Relaxation rate of a birth–death process with saturable gain

A count n = 0, 1, 2, … rises by one at rate b(n) = 12(n + 1)/(n + 5) (saturable gain) and falls by one at rate d(n) = 2n + 0.05n(n − 1)(n − 2) (decay + three-body loss). Bound the generator's gap Δ, with no cut-off on n.

Bounds are rounded outwards (lower ones down, upper ones up), and the constant B in Hardy's inequality is rounded up. Percentages come from the printed bounds.

For any observable f, the differences f(n+1) − f(n) decay under a tridiagonal matrix whose row n is −d(n), a(n) = b(n) + d(n+1), −b(n+1). Constants drop out, so its lowest level is Δ. A positive trial vector with successive ratios v(n) gives Chen's Barta-type bound Δ ≥ inf κ(n), κ = a(n) − d(n)/v(n−1) − b(n+1)v(n).
With v = 1, κ = (3n⁴ + 30n³ + 97n² + 350n + 240)/[20(n + 5)(n + 6)], and runs 0.4, 6/7, 101/70, 67/30, 49/15, 251/55, …. Its least value is at n = 0, so Δ ≥ 2/5.

From π(n+1)/π(n) = b(n)/d(n+1), the equilibrium π runs 0.181, 0.217, 0.217, 0.177, 0.116, 0.059, 0.024, 0.0074, …, with median 2. Hardy's inequality gives Δ ≥ 1/(4B), where B is the largest product of a tail's probability and the resistance Σ1/(πb) between it and the median. From the unrounded π, the largest on each side are 0.18083 × 3.4564 for n ≤ 0 and 0.20806 × 1.8370 for n ≥ 4. So Δ ≥ 1/(4 × 0.626) ≥ 0.399.

To force κ ≥ x, take p(n) = b(n+1)v(n) from the pivots p(n) = a(n) − x − b(n)d(n)/p(n−1):
n | b | d | a | p at x = 1.54, rounded down | at 1.56, up
0 | 2.4 | 0 | 4.4 | 2.86 | 2.84
1 | 4 | 2 | 8 | 3.66 | 3.63
2 | 36/7 | 4 | 801/70 | 4.28 | 4.22
3 | 6 | 6.3 | 15.2 | 4.82 | 4.69
4 | 20/3 | 9.2 | 59/3 | 5.4 | 5.03
5 | 7.2 | 13 | 25.2 | 6.32 | 5.04
6 | 84/11 | 18 | 707/22 | 8.84 | 3.31
7 | 8 | 24.5 | 40.8 | – | −19.9
As p(6) ≥ b(7), continue with v = 1. Then κ(7 + j) − 1.54 ≥ (15j⁴ + 570j³ + 7891j² + 47320j + 100656)/[100(j + 12)(j + 13)] ≥ 0, so Δ ≥ 1.54. The pivot −19.9 shows that a finite block has a level at or below 1.56, so Δ ≤ 1.56.

The same two tests, with x optimized:
pivots kept | tail v | Δ ≥ | Δ ≤ | width over the best upper bound | seconds
2 | 1 | 0.696 | 2.85 | 139% | 0.1
3 | 1 | 1.00 | 2.18 | 76% | 0.1
5 | 1 | 1.452 | 1.67 | 14% | 0.1
6 | 1 | 1.524 | 1.590 | 4.3% | 0.1
8 | 1 | 1.54972 | 1.5528 | 0.20% | 0.2
9 | 1 | 1.55053 | 1.55101 | 0.031% | 0.1
11 | 1 | 1.55066 | 1.55067 | <0.001% | 0.1

So 1.55066 ≤ Δ ≤ 1.55067, a width of under 0.001% of the upper bound. Hardy reaches 26% of that bound, and v = 1 reaches 26%. The test function n has ⟨b⟩/Var n ≈ 4.94/2.74, about 1.16 times that bound (uncertified).